A quantum dot of 16 unit cubes in three layers

Layer 1:
A B ·
C D ·
E F ·

Layer 2:
· · ·
G H I
J K ·

Layer 3:
· · ·
L M N
O P ·

Layers are stacked along z, with x to the right and y up the page. Bound the lowest eigenvalue λ of the continuum −∇² in the union of A to P, with ψ = 0 on its surface. Is the seven-point finite-difference eigenvalue a bound here?

Bounds are rounded outwards (lower ones down, upper ones up). Gaps come from the printed bounds.

Enlarging the dot lowers λ, so the enclosing 3×3×3 box gives λ ≥ π²(1/9 + 1/9 + 1/9) ≥ 3.289. The ball of the same volume 16, with a radius just under 1.5632, lies lower too (Faber–Krahn), so λ ≥ π²/1.5632² ≥ 4.038. Along a wall-to-wall chord of length ℓ, the kinetic energy is at least π²/ℓ² per unit probability. Summed over the axis-parallel chords through a point, 1/ℓ² is 1/9 + 1/9 + 1/4 = 17/36 in C, D, E, F, G, H, L and M; 1/9 + 1/4 + 1/4 = 11/18 in J, K, O and P; 1/9 + 1/4 + 1 = 49/36 in A, B, I and N. So λ ≥ 17π²/36 ≥ 4.660.

A plane section, which costs at least its own lowest level (certified separately), can replace two of the chords. Each cube then pays for its section and for the chord normal to it.

normal | sections and their lower bounds | a cheapest cube | λ ≥
x | ACEGJLO, BDFHKMP 3.47; IN 12.33 | G: 3.47 + π²/9 | 4.56
y | CDGHILMN 2.72; EFJKOP 3.56; AB 12.33 | C: 2.72 + π²/9 | 3.81
z | ABCDEF 3.56; GHIJK, LMNOP 4.69 | C: 3.56 + π²/9 | 4.65

The inscribed 2×2×3 box CDEFGHJKLMOP gives λ ≤ 11π²/18 ≤ 6.032. A better trial state mixes the normalized ground states of three boxes, each extended by zero: u₁ on CDEFGHJKLMOP (2×2×3, level 6.032), u₂ on ABCDEF (2×3×1, level 13.44) and u₃ on GHILMN (3×1×2, level 13.44). Where they overlap, (∫uᵢuⱼ, ∫∇uᵢ·∇uⱼ) is (0.290, 1.36) for u₁u₂; (0.394, 1.84) for u₁u₃. These are rounded to the safe side, and ψ = 50u₁ + 3u₂ + 3u₃ has ∫ψ² ≥ 2723.2 and ∫|∇ψ|² ≤ 16281.92, so λ ≤ 5.979.

Hersch's method gives each shared face its own number p, and adds p∫ψ² over that face to the energy on one side and −p∫ψ² on the other, which changes nothing in total. Each cube then separates into intervals with these Robin coefficients at their ends (∞ at walls), and λ is at least the lowest cube's level. The table gives each interval's two coefficients and its ground state, with rounded constants and coordinates measured within the cube, and adds up the exact levels, each rounded down.

cube | x ends: ground state | y | z | level ≥
A | (∞, −0.09): sin(1.51x) | (−2.58, ∞): sinh(2.55(1−y)) | (∞, ∞): sin(πz) | 2.28 − 6.50 + 9.86 = 5.64
B | (0.09, ∞): sin(1.63(1−x)) | (−2.65, ∞): sinh(2.62(1−y)) | (∞, ∞): sin(πz) | 2.64 − 6.88 + 9.86 = 5.62
C | (∞, −0.12): sin(1.49x) | (0.12, 2.58): sin(1.23(1−y) + 0.44) | (∞, −0.26): sin(1.39z) | 2.22 + 1.50 + 1.91 = 5.63
D | (0.12, ∞): sin(1.64(1−x)) | (0.17, 2.65): sin(1.26(1−y) + 0.44) | (∞, −0.5): sin(1.17z) | 2.70 + 1.58 + 1.35 = 5.63
E | (∞, −0.07): sin(1.52x) | (∞, −0.12): sin(1.49y) | (∞, −0.6): sin(1.05z) | 2.32 + 2.22 + 1.10 = 5.64
F | (0.07, ∞): sin(1.61(1−x)) | (∞, −0.17): sin(1.45y) | (∞, −0.67): sin(0.963z) | 2.60 + 2.11 + 0.92 = 5.63
G | (∞, −0.1): sin(1.50x) | (0.06, ∞): sin(1.61(1−y)) | (0.26, 0.61): cos(0.887z − 0.29) | 2.26 + 2.58 + 0.78 = 5.62
H | (0.1, 2.86): sin(1.24(1−x) + 0.41) | (0.34, ∞): sin(1.76(1−y)) | (0.5, 0.59): cos(0.998z − 0.46) | 1.54 + 3.10 + 0.99 = 5.63
I | (−2.86, ∞): sinh(2.84(1−x)) | (∞, ∞): sin(πy) | (∞, 0.82): sin(1.97z) | −8.07 + 9.86 + 3.86 = 5.65
J | (∞, −0.14): sin(1.48x) | (∞, −0.06): sin(1.53y) | (0.6, 0.63): cos(1.06z − 0.52) | 2.17 + 2.34 + 1.11 = 5.62
K | (0.14, ∞): sin(1.66(1−x)) | (∞, −0.34): sin(1.32y) | (0.67, 0.62): cos(1.08z − 0.56) | 2.73 + 1.73 + 1.16 = 5.62
L | (∞, −0.14): sin(1.48x) | (−0.04, ∞): sin(1.54(1−y)) | (−0.61, ∞): sin(1.04(1−z)) | 2.17 + 2.38 + 1.08 = 5.63
M | (0.14, 2.23): sin(1.20(1−x) + 0.49) | (0.33, ∞): sin(1.76(1−y)) | (−0.59, ∞): sin(1.06(1−z)) | 1.42 + 3.08 + 1.13 = 5.63
N | (−2.23, ∞): sinh(2.17(1−x)) | (∞, ∞): sin(πy) | (−0.82, ∞): sin(0.722(1−z)) | −4.73 + 9.86 + 0.52 = 5.65
O | (∞, −0.19): sin(1.44x) | (∞, 0.04): sin(1.60y) | (−0.63, ∞): sin(1.02(1−z)) | 2.07 + 2.54 + 1.03 = 5.64
P | (0.19, ∞): sin(1.68(1−x)) | (∞, −0.33): sin(1.33y) | (−0.62, ∞): sin(1.03(1−z)) | 2.83 + 1.76 + 1.05 = 5.64

Hence λ ≥ 5.62, set by B, G, J and K, which beats the planes' 4.65. Subdividing tightens this. Each row below uses the optimal p on its grid for the lower bound, and Rayleigh–Ritz with piecewise triquadratic functions for the upper one. Graded parts grow as 1:3:5 from both ends.

parts per side | numbers p | functions | lower | upper | gap/upper | time
1 | 26 | 57 | 5.64 | 5.88 | 4.1% | 8 ms
2 equal | 296 | 707 | 5.70 | 5.82 | 2.1% | 40 ms
4 equal | 2720 | 6855 | 5.752 | 5.805 | 0.91% | 0.6 s
4 graded | 2720 | 6855 | 5.766 | 5.802 | 0.62% | 0.7 s
6 graded | 9576 | 24587 | 5.781 | 5.799 | 0.31% | 6.2 s

On a box, the seven-point Laplacian always underestimates λ. On this region it gives, in floating point:

spacing | inner points | eigenvalue | verdict
1/2 | 57 | 5.661 | too low
1/3 | 260 | 5.763 | too low
1/4 | 707 | 5.791 | inside the enclosure
1/6 | 2717 | 5.804 | too high
1/8 | 6855 | 5.806 | too high

It errs on both sides, so it is no bound of either kind.